The ground-state spin of Fe₁₃ as a centred cuboctahedron

All 13 sites are Fe³⁺ (s = 5/2). H = Σ J Sᵢ·Sⱼ over 36 bonds (model values, cm⁻¹):
J = 60 on 1–13, 2–13, 3–13, 4–13, 5–13, 6–13, 7–13, 8–13, 9–13, 10–13, 11–13, 12–13
J = 20 on the path 1–2–…–12, 1–3, 1–6, 1–7, 2–8, 2–9, 3–5, 4–9, 4–10, 5–11, 6–11, 7–12, 8–12, 10–12
Without diagonalizing, which total spin from 1/2 to 65/2 has the least energy E(S)? M is the total Sᶻ.

Bounds are rounded outwards (lower ones down, upper ones up). Differences and the percentage come from the printed bounds.

Lieb–Mattis fails on the loop 1–2–3–1, with its 3 antiferromagnetic bonds. A best collinear state turns 2, 3, 4, 6, 7, 8, 10, 11 down and frustrates 12 bonds, for an energy −7500 + 2×2500 = −2500 and |M| = 15/2.

S(A) sums the spins on the sites A, and a ⊗ b → c gives the sizes of two spins and of their sum. In a coupled state Sᵢ acts as gᵢS(A) (projection theorem), with g = 1 at first. Joining A to B adds the energy K times the product S(A)·S(B), where K = Σ J gᵢgⱼ over the bonds between them:
  Align S(1,5,8,10) to 10: g = 1/4.
  Align S(2,4) to 5: g = 1/2.
  Align S(3,9) to 5: g = 1/2.
  Align S(6,12) to 5: g = 1/2.
  Align S(7,11) to 5: g = 1/2.
  S(2,4) with S(3,9), 5 ⊗ 5 → 2: product (6 − 30 − 30)/2 = −27, K = 4×20×(1/2)×(1/2) = 20, energy −540; g scales by 1/2 and 1/2.
  S(6,12) with S(7,11), 5 ⊗ 5 → 2: product (6 − 30 − 30)/2 = −27, K = 4×20×(1/2)×(1/2) = 20, energy −540; g scales by 1/2 and 1/2.
  S(2,3,4,9) with S(6,7,11,12), 2 ⊗ 2 → 4: product (20 − 6 − 6)/2 = 4, K = 0, energy 0; g scales by 1/2 and 1/2.
  S(1,5,8,10) with S(2,3,4,6,7,9,11,12), 10 ⊗ 4 → 14: product (210 − 110 − 20)/2 = 40, K = 16×20×(1/8)×(1/4) = 10, energy 400; g scales by (110 + 40)/210 = 5/7 and 2/7.
  S(1…12) with S₁₃, 14 ⊗ 5/2 → 23/2: product (143.75 − 210 − 8.75)/2 = −37.5, K = 4×60×(5/28) + 8×60×(1/28) = 60, energy −2250.
So min E ≤ −2×540 + 400 − 2250 = −2930, with S = 23/2. A matrix-product state certifies E(23/2) ≤ −2957.7. Any sector with a lower bound above that is out.

Split H − 160M into solvable pieces and their symmetry images, whose minima add up to a lower bound. M′ is a piece's own M:
  20 S₁₃·S(1…12) is least at 5/2 ⊗ 30 → 55/2: 20×(−77.5) = −1550
  10 S(1,2,3,13)² − 80M′ is least at spin 3: 10×12 − 80×3 = −120 [8 images]
Bonds in several pieces get their full J: 3×20 = 60 on 1–13 (and bonds equivalent by symmetry). The pieces' fields total 2×80 = 160 on 1…12; 8×80 = 640 on 13. The field in excess on single spins costs at most 480×(5/2) = 1200. Subtract the squares' s(s+1) terms, 2800. The sum is −1550 − 8×120 − 1200 − 2800 = −6510, so at M = S, E(S) ≥ −6510 + 160S. That reaches −2957.7 at S ≈ 22.20, and excludes S ≥ 45/2.

A moment bound minimizes ⟨H⟩ requiring only ⟨O†O⟩ ≥ 0 for spin polynomials O of a given degree (at degree 3, scalars and vectors on connected sites), and that S² acts as S(S+1) in the moments used. Optimality adds two facts about a sector's lowest state: ⟨[H, Sᵢ·Sⱼ×Sₖ]⟩ = 0, and ⟨[O, [H, O]]⟩ ≥ 0 for O = Σ c Sᵢ·Sⱼ. Certified bounds on E(S) (costs are for S = 23/2), with a dash where one wasn't run:
S | multiplets | degree 1 (5 moments, <0.1 s) ≥ | degree 2 (101, 0.2 s) ≥ | + optimality (101, 0.4 s) ≥ | + degree 3 (1133, 18 s) ≥ | trial ≤
1/2 | 2.1×10⁷ | −2705.6 | – | – | – | –
3/2 | 4.0×10⁷ | −2849.0 | – | – | – | –
5/2 | 5.6×10⁷ | −2975.1 | −2614.7 | – | – | –
7/2 | 6.9×10⁷ | −3089.5 | −2701.9 | – | – | –
9/2 | 7.7×10⁷ | −3193.4 | −2778.5 | – | – | –
11/2 | 8.1×10⁷ | −3286.9 | −2844.7 | – | – | –
13/2 | 8.0×10⁷ | −3370.2 | −2900.4 | – | – | –
15/2 | 7.6×10⁷ | −3443.5 | −2945.6 | – | – | –
17/2 | 6.9×10⁷ | −3506.6 | −2980.4 | −2978.8 | −2957.3 | –
19/2 | 6.1×10⁷ | −3559.7 | −3004.7 | −3002.9 | −2981.0 | −2947.1
21/2 | 5.1×10⁷ | −3602.8 | −3018.5 | −3016.4 | −2993.3 | −2956.9
23/2 | 4.2×10⁷ | −3635.8 | −3021.8 | −3019.1 | −2994.9 | −2957.7
25/2 | 3.3×10⁷ | −3658.9 | −3014.6 | −3011.1 | −2985.9 | −2949.0
27/2 | 2.5×10⁷ | −3671.9 | −2996.9 | −2992.4 | −2966.7 | −2930.8
29/2 | 1.8×10⁷ | −3674.8 | −2968.5 | −2963.2 | −2937.2 | –
31/2 | 1.3×10⁷ | −3667.8 | −2929.4 | – | – | –
33/2 | 8,559,057 | −3650.8 | −2879.7 | – | – | –
35/2 | 5,571,072 | −3623.8 | −2819.5 | – | – | –
37/2 | 3,480,918 | −3586.7 | −2748.8 | – | – | –
39/2 | 2,083,368 | −3539.7 | −2667.7 | – | – | –
41/2 | 1,191,268 | −3482.6 | −2576.1 | – | – | –
43/2 | 648,648 | −3415.6 | −2474.3 | – | – | –
The spins not listed are already excluded.

Degree 1 removes S = 1/2 and 3/2; degree 2 removes S = 5/2 to 15/2 and 31/2 to 43/2; optimality removes none; degree 3 removes S = 17/2 and 29/2. E(23/2) is enclosed to 37.2 cm⁻¹ (1.3% of 2957.7). The bounds don't decide among S = 19/2 to 27/2. The trial energy for S = 21/2 is 0.8 cm⁻¹ above that for 23/2, and E(21/2) is enclosed to 36.4. The collinear 15/2 is ruled out.

Uncertified mean ⟨Sᶻᵢ⟩ at M = S = 23/2 in the last relaxation (trial state in brackets): 1.15 (1.15) on {1…12}, −2.30 (−2.30) on {13}.